A ferromagnet with one antiferromagnetic bond on the complete bipartite graph of 3 + 3 sites

For spins ½, Dᵢⱼ = 1/4 − Sᵢ·Sⱼ projects a pair on its singlet. Up to which K is the polarized state, of energy 0, a ground state?
  (a) H = D₁₄ + 4D₁₅ + 4D₁₆ + 4D₂₄ + D₂₅ + D₂₆ + 4D₃₄ + D₃₅ − K·D₃₆
  (b) H = D₁₄ + 2D₁₅ + 2D₁₆ + D₂₄ + 2D₂₆ + D₃₄ + D₃₅ + D₃₆ − K·D₂₅
  (c) H = D₁₄ + 3D₁₅ + D₂₄ + 3D₂₅ + 3D₂₆ + 2D₃₄ + D₃₅ + D₃₆ − K·D₁₆

Bounds are rounded outwards (lower ones down, upper ones up).

(a) By the octopus inequality of Caputo, Liggett and Richthammer, a star of positive couplings obeys Σᵢ JᵢDₖᵢ ≥ Σ JᵢJⱼDᵢⱼ/ΣJ, summed over the pairs of its ends, just as a star of conductances equals a mesh. Remove sites 1, 2, 4 and 5 in turn:
  D₁₄ + 4D₁₅ + 4D₁₆ ≥ (4/9)D₄₅ + (4/9)D₄₆ + (16/9)D₅₆
  4D₂₄ + D₂₅ + D₂₆ ≥ (2/3)D₄₅ + (2/3)D₄₆ + (1/6)D₅₆, making (10/9)D₄₅, (10/9)D₄₆ and (35/18)D₅₆
  4D₃₄ + (10/9)D₄₅ + (10/9)D₄₆ ≥ (5/7)D₃₅ + (5/7)D₃₆ + (25/126)D₅₆, making (12/7)D₃₅ and (15/7)D₅₆
  (12/7)D₃₅ + (15/7)D₅₆ ≥ (20/21)D₃₆, making (5/3)D₃₆
So H ≥ (5/3 − K)D₃₆, whatever the number of flipped spins.

One flipped spin with amplitudes cᵢ has 2⟨ψ|Dᵢⱼ|ψ⟩ = (cᵢ − cⱼ)². Take the network's voltages, in reverse order: c₃ = 18, c₆ = 0,
  c₅ = (4c₃ + 5c₆)/9 = 8
  c₄ = (18c₃ + 5c₅ + 5c₆)/28 = 13
  c₂ = (4c₄ + c₅ + c₆)/6 = 10
  c₁ = (c₄ + 4c₅ + 4c₆)/9 = 5
Then 2⟨ψ|H|ψ⟩ = 8² + 4·3² + 4·5² + 4·3² + 2² + 10² + 4·5² + 10² − 18²K = 540 − 324K. The threshold is exactly K = 5/3 ≈ 1.6667.

Subtracting the mean of c leaves this unchanged, and makes the squared norm 682 − 54²/6 = 196. At K = 2, then, the ground-state energy is at least 5/3 − 2 = −1/3 ≥ −0.3334 and at most (540 − 648)/(2·196) = −27/98 ≤ −0.2755. Numerically (uncertified) it is −0.280.

(b) Remove sites 1, 3, 4 and 6 in turn:
  D₁₄ + 2D₁₅ + 2D₁₆ ≥ (2/5)D₄₅ + (2/5)D₄₆ + (4/5)D₅₆
  D₃₄ + D₃₅ + D₃₆ ≥ (1/3)D₄₅ + (1/3)D₄₆ + (1/3)D₅₆, making (11/15)D₄₅, (11/15)D₄₆ and (17/15)D₅₆
  D₂₄ + (11/15)D₄₅ + (11/15)D₄₆ ≥ (11/37)D₂₅ + (11/37)D₂₆ + (121/555)D₅₆, making (85/37)D₂₆ and (50/37)D₅₆
  (85/37)D₂₆ + (50/37)D₅₆ ≥ (850/999)D₂₅, making (31/27)D₂₅
So H ≥ (31/27 − K)D₂₅.

The voltages are c₂ = 27, c₅ = 0,
  c₆ = (17c₂ + 10c₅)/27 = 17
  c₄ = (15c₂ + 11c₅ + 11c₆)/37 = 16
  c₃ = (c₄ + c₅ + c₆)/3 = 11
  c₁ = (c₄ + 2c₅ + 2c₆)/5 = 10
Then 2⟨ψ|H|ψ⟩ = 6² + 2·10² + 2·7² + 11² + 2·10² + 5² + 11² + 6² − 27²K = 837 − 729K. The threshold is exactly K = 31/27 ≈ 1.1481.

The squared norm becomes 1495 − 81²/6 = 803/2. At K = 2, then, the ground-state energy is at least 31/27 − 2 = −23/27 ≥ −0.8519 and at most (837 − 1458)/(2·(803/2)) = −621/803 ≤ −0.7733. Numerically it is −0.787.

(c) Remove sites 2, 3, 4 and 5 in turn:
  D₂₄ + 3D₂₅ + 3D₂₆ ≥ (3/7)D₄₅ + (3/7)D₄₆ + (9/7)D₅₆
  2D₃₄ + D₃₅ + D₃₆ ≥ (1/2)D₄₅ + (1/2)D₄₆ + (1/4)D₅₆, making (13/14)D₄₅, (13/14)D₄₆ and (43/28)D₅₆
  D₁₄ + (13/14)D₄₅ + (13/14)D₄₆ ≥ (13/40)D₁₅ + (13/40)D₁₆ + (169/560)D₅₆, making (133/40)D₁₅ and (147/80)D₅₆
  (133/40)D₁₅ + (147/80)D₅₆ ≥ (2793/2360)D₁₆, making (89/59)D₁₆
So H ≥ (89/59 − K)D₁₆.

The voltages are c₁ = 59, c₆ = 0,
  c₅ = (38c₁ + 21c₆)/59 = 38
  c₄ = (14c₁ + 13c₅ + 13c₆)/40 = 33
  c₃ = (2c₄ + c₅ + c₆)/4 = 26
  c₂ = (c₄ + 3c₅ + 3c₆)/7 = 21
Then 2⟨ψ|H|ψ⟩ = 26² + 3·21² + 12² + 3·17² + 3·21² + 2·7² + 12² + 26² − 59²K = 5251 − 3481K. The threshold is exactly K = 89/59 ≈ 1.5085.

The squared norm becomes 7131 − 177²/6 = 3819/2. At K = 2, then, the ground-state energy is at least 89/59 − 2 = −29/59 ≥ −0.4916 and at most (5251 − 6962)/(2·(3819/2)) = −1711/3819 ≤ −0.4480. Numerically it is −0.451.